Young-diagram inequalities for an SU(3) strip with two sites and two triangles per cell

For each n ∈ ℤ, the sites aₙ and bₙ have three states (colours), P swaps two sites, and

H = Σₙ [P(aₙ, bₙ) + P(bₙ, aₙ₊₁) + P(aₙ, aₙ₊₁) + P(aₙ, aₙ₊₂)].

Bound the ground-state energy per cell, e, in exact rationals.

Bounds and percentage ranges are rounded outwards (lower ends down, upper ends up), but values after ≈ are rounded to the nearest. The gap and percentages come from the printed bounds.

Averaged over n, let x = ⟨P(aₙ, bₙ) + P(bₙ, aₙ₊₁)⟩/2, y = ⟨P(aₙ, aₙ₊₁)⟩ and z = ⟨P(aₙ, aₙ₊₂)⟩, so that e = 2x + y + z. A block here is two groups of sites, with one coupling inside each and one between them. The sum P(A) of all swaps in a group equals Σ(column − row) over the boxes of its Young diagram, which has at most three rows and is written by row lengths. The swaps across are P(A; B) = P(A ∪ B) − P(A) − P(B), and α⊗β → γ gives the diagrams of A, B and A ∪ B. A block's lowest level, averaged over its images under the lattice's symmetries, is a linear inequality on the means, and a linear program combines these.

Single bonds give x ≥ −1, y ≥ −1 and z ≥ −1, so e ≥ −2 − 1 − 1 = −4. Such blocks of three gain nothing in x, y and z alone.

Blocks of four sites:
- P(a₁, a₂; b₁, a₃) is least for [11]⊗[2] → [211], at −2 + 1 − 1 = −2, tied with [2]⊗[11] → [211] and [2]⊗[2] → [22], so 2x + y + z ≥ −2 (the last optimum had −4).
Then e = (2x + y + z) ≥ −2. An optimal point is x = −1/2, y = −3/4, z = −1/4. Such blocks of five gain nothing in x, y and z alone.

Blocks of up to six sites:
- 2P(a₁, a₂; b₁) − P(a₁, a₂) is least for [11]⊗[1] → [111], at 2(−3 + 1) − (−1) = −3, tied with [2]⊗[1] → [21], so 4x − y ≥ −3.
- P(a₁, b₁, b₂, a₃, a₄; a₂) is least for [32]⊗[1] → [321], at 0 − 2 = −2, tied with [41]⊗[1] → [411], so 2x + 2y + z ≥ −2 (was −11/4).
- P(a₁, a₂, b₂, b₃, a₅; a₃) is least for [32]⊗[1] → [321], at 0 − 2 = −2, tied with [41]⊗[1] → [411], so 2x + y + 2z ≥ −2 (was −9/4).
Then e = (1/7)(4x − y) + (3/7)(2x + 2y + z) + (2/7)(2x + y + 2z) ≥ −3/7 − 6/7 − 4/7 = −13/7 ≈ −1.8571. An optimal point is x = −11/14, y = −1/7, z = −1/7.

Bring in the uncoupled p = ⟨P(bₙ, bₙ₊₁)⟩, q = ⟨P(aₙ, bₙ₊₁) + P(bₙ, aₙ₊₂)⟩/2, r = ⟨P(aₙ, bₙ₊₂) + P(bₙ, aₙ₊₃)⟩/2 and t = ⟨P(aₙ, aₙ₊₃)⟩, which must cancel in the end:
- 4P(a₁, b₁, b₂, a₃, a₄; a₂) + P(a₁, b₁, b₂, a₃, a₄) is least for [221]⊗[1] → [222], at 4(−3 + 2) + (−2) = −6, tied with [32]⊗[1] → [321], so 10x + 9y + 5z + p + 3q + r + t ≥ −6.
- 3P(a₁, b₂, a₄; a₂, a₃) − P(a₁, b₂, a₄) is least for [21]⊗[2] → [221], at 3(−2 − 0 − 1) − 0 = −9, tied with [3]⊗[11] → [311] and [3]⊗[2] → [32], so 6x + 6y + 6z − 2q − t ≥ −9.
- 3P(a₁, b₂, b₃; a₃) − P(a₁, b₂, b₃) is least for [21]⊗[1] → [211], at 3(−2 − 0) − 0 = −6, tied with [3]⊗[1] → [31], so 6x + 3z − p − q − r ≥ −6.
- 2P(b₁, b₂; a₂) − P(b₁, b₂) is least for [11]⊗[1] → [111], at 2(−3 + 1) − (−1) = −3, tied with [2]⊗[1] → [21], so 4x − p ≥ −3.
- −3P(a₁, b₁, b₂; a₄) + P(a₁, b₁, b₂) is least for [111]⊗[1] → [211], at −3(−2 + 3) + (−3) = −6, tied with [21]⊗[1] → [31] and [3]⊗[1] → [4], so x + p − 2q − 3r − 3t ≥ −6.
- −2P(a₁, a₄; b₂) + P(a₁, a₄) is least for [11]⊗[1] → [21], at −2(0 + 1) + (−1) = −3, tied with [2]⊗[1] → [3], so −4q + t ≥ −3.
Then e = (41/428)(4x − y) + (8/107)(10x + 9y + 5z + p + 3q + r + t) + (181/2568)(6x + 6y + 6z − 2q − t) + (29/428)(6x + 3z − p − q − r) + (1/107)(4x − p) + (1/428)(x + p − 2q − 3r − 3t) + (7/2568)(−4q + t) ≥ −123/428 − 48/107 − 543/856 − 87/214 − 3/107 − 3/214 − 7/856 = −391/214 ≈ −1.8271. An optimal point is x = −169/214, y = −17/107, z = −19/214, p = −17/107, q = 103/107, r = 41/214, t = 91/107.

All two-group blocks of up to six among nine consecutive sites (ordered a₁, b₁, a₂, …), with 12 unknowns, stay at −391/214. The uncoupled p, q, r and t were picked with hindsight, by trying subsets of the means in this program's certificate.

From above, take products of antisymmetrized blocks. A swap is −1 inside one, and between blocks its mean is the chance of equal colours. Periods of 1, 2, 3 and 4 cells were searched.
- Single sites, repeated every three cells: give colour 1 to a₁, b₂, colour 2 to b₁, a₃ and colour 3 to a₂, b₃. Then x = 0, y = 0 and z = 0, so e ≤ 0.
- Pairs, repeated every three cells: antisymmetrize b₁a₂ in colours {1, 2} and a₃b₃ in colours {1, 2}; give colour 3 to a₁, b₂. Then x = (4×0 − 2×1)/6 = −1/3, y = (2×0 + 1/2)/3 = 1/6 and z = (2×0 + 1/2)/3 = 1/6, so e ≤ −1/3 ≈ −0.3333.
- Up to three sites, repeated every three cells: antisymmetrize a₁b₁a₂ in a singlet and b₂a₃b₃ in a singlet. Then x = (−4×1 + 2×1/3)/6 = −5/9, y = (−1 + 2×1/3)/3 = −1/9 and z = 1/3, so e ≤ −8/9 ≈ −0.8889.

Numerically, weighted clusters of 9 sites certify e ≥ −1.510 (4 s), and a matrix-product state of bond dimension 32 certifies e ≤ −1.318 (2 s). The gap between the rational bounds −391/214 and −8/9 is 0.938, about 35% of the best upper bound's depth below the infinite-temperature energy of 4/3. By the numerical bounds, the rational lower bound's own error is 33 to 55% of that gap.

The matrix-product state has x = −0.6148, y = −0.1257, z = 0.0366, p = −0.0247, q = 0.7490, r = 0.2298 and t = 0.5049 (uncertified). Its excess over −391/214, which includes its own error, is the sum of each inequality's slack times its multiplier:

inequality | slack | multiplier | product
4x − y ≥ −3 | 0.6665 | 41/428 | 0.0638
10x + 9y + 5z + p + 3q + r + t ≥ −6 | 1.8607 | 8/107 | 0.1391
6x + 6y + 6z − 2q − t ≥ −9 | 2.7737 | 181/2568 | 0.1955
6x + 3z − p − q − r ≥ −6 | 1.4669 | 29/428 | 0.0994
4x − p ≥ −3 | 0.5655 | 1/107 | 0.0053
x + p − 2q − 3r − 3t ≥ −6 | 1.6584 | 1/428 | 0.0039
−4q + t ≥ −3 | 0.5089 | 7/2568 | 0.0014

These products, from the rounded means, add up to 0.5084.

With coupling J on the z bonds, e = 2x + y + Jz. Keep to coupled pairs. Other blocks then matter too:
- P(a₁, b₁, b₂, a₃; a₂) is least for [22]⊗[1] → [221], at −2 − 0 = −2, tied with [31]⊗[1] → [311], so x + y ≥ −1.

J | optimal x, y, z | e ≥
0 to 3/5 | −4/5, −1/5, 0 | −9/5
3/5 to 2 | −11/14, −1/7, −1/7 | −12/7 − (1/7)J
2 to 4 | 0, 0, −1 | −J